An electron in an orthorhombic nanocrystal with 12 facets

In nm, the crystal is cut out by y ≤ 3, z ≤ 4, x + y ≤ 5 and x + z ≤ 5, with their images under all sign changes. Bound the lowest eigenvalue λ of the continuum −∇² with hard walls, and the confinement energy 38.1λ/m meV for an effective mass of m = 0.067 electron masses.

Bounds are rounded outwards (lower ones down, upper ones up). Gaps, percentages and energies in meV come from the printed bounds.

facet | copies | corners | area | distance from (0, 0, 0) | copies×area/distance
y = 3 | 2 | (−1, 3, −4), (−2, 3, −3), (−2, 3, 3), (−1, 3, 4), (1, 3, 4), (2, 3, 3), (2, 3, −3), (1, 3, −4) | 30 | 3 | 20
z = 4 | 2 | (−1, −3, 4), (1, −3, 4), (1, 3, 4), (−1, 3, 4) | 12 | 4 | 6
x + y = 5 | 4 | (2, 3, −3), (2, 3, 3), (5, 0, 0) | 9√2 | 5√2/2 | 72/5
x + z = 5 | 4 | (5, 0, 0), (2, 3, 3), (1, 3, 4), (1, −3, 4), (2, −3, 3) | 15√2 | 5√2/2 | 24

The volume is 60 + 32 + 60 + 100 = 252, and a ball of that volume has a lower level (Faber–Krahn), so λ ≥ 0.6428. A trial state that is constant on scaled copies of the surface gives λ ≤ π²Σ(area/distance)/(3×volume) ≈ π²×64.400/(3×252.00), at most 0.8408.

The section at height z or −z has the area S = 42 − 2z² for 0 ≤ z ≤ 3 and 60 − 12z for 3 ≤ z ≤ 4. By Faber–Krahn in the plane it costs at least V = (2.4048255…)²π/S, so the lowest level of −f″ + Vf is a lower bound. With each slab's least V, integrate −f″ + Vf = 0.631f downwards from f(4) = 0:

down to z | largest S | V ≥ | −f′/f
3.75 | 15.00 | 1.21 | 4.05
3.5 | 18.00 | 1.00 | 2.07
3.25 | 21.00 | 0.865 | 1.40
3 | 24.00 | 0.757 | 1.06
2.75 | 26.875 | 0.676 | 0.849
2.5 | 29.50 | 0.615 | 0.697
2.25 | 31.88 | 0.569 | 0.580
2 | 34.00 | 0.534 | 0.485
1.75 | 35.88 | 0.506 | 0.405
1.5 | 37.50 | 0.484 | 0.334
1.25 | 38.88 | 0.467 | 0.270
1 | 40.00 | 0.454 | 0.211
0.75 | 40.88 | 0.444 | 0.156
0.5 | 41.50 | 0.437 | 0.103
0.25 | 41.88 | 0.433 | 0.052
0 | 42.00 | 0.432 | 0.0024

With no node and f still growing at the middle, λ ≥ 0.631. Among states even under x → −x, y → −y and z → −z, Liu's Crouzeix–Raviart bound (9382 faces) puts the first two levels above 0.669 and 1.78. Given the second, Lehmann–Goerisch turns each Ritz upper bound into a lower one, here with polynomials on 70 tetrahedra:

degree | functions | lower | upper | gap/upper | time
2 | 96 | 0.698 | 0.713 | 2.1% | 10 ms
3 | 319 | 0.70372 | 0.70443 | 0.10% | 30 ms
4 | 752 | 0.70397 | 0.70410 | 0.018% | 70 ms
6 | 2528 | 0.704026 | 0.704044 | 0.0026% | 0.3 s

With 0.704026 ≤ λ ≤ 0.704044, the energy is 400.349 to 400.360 meV, of which Faber–Krahn proves 91% and the slices 90%. The lowest level that is odd under x → −x lies in [1.39389, 1.39428], by the same method, so it is 392.28 to 392.52 meV higher. The lowest level that is odd under y → −y lies in [1.56824, 1.56884], by the same method, so it is 491.43 to 491.79 meV higher. The lowest level that is odd under z → −z lies in [1.30546, 1.30580], by the same method, so it is 341.99 to 342.21 meV higher.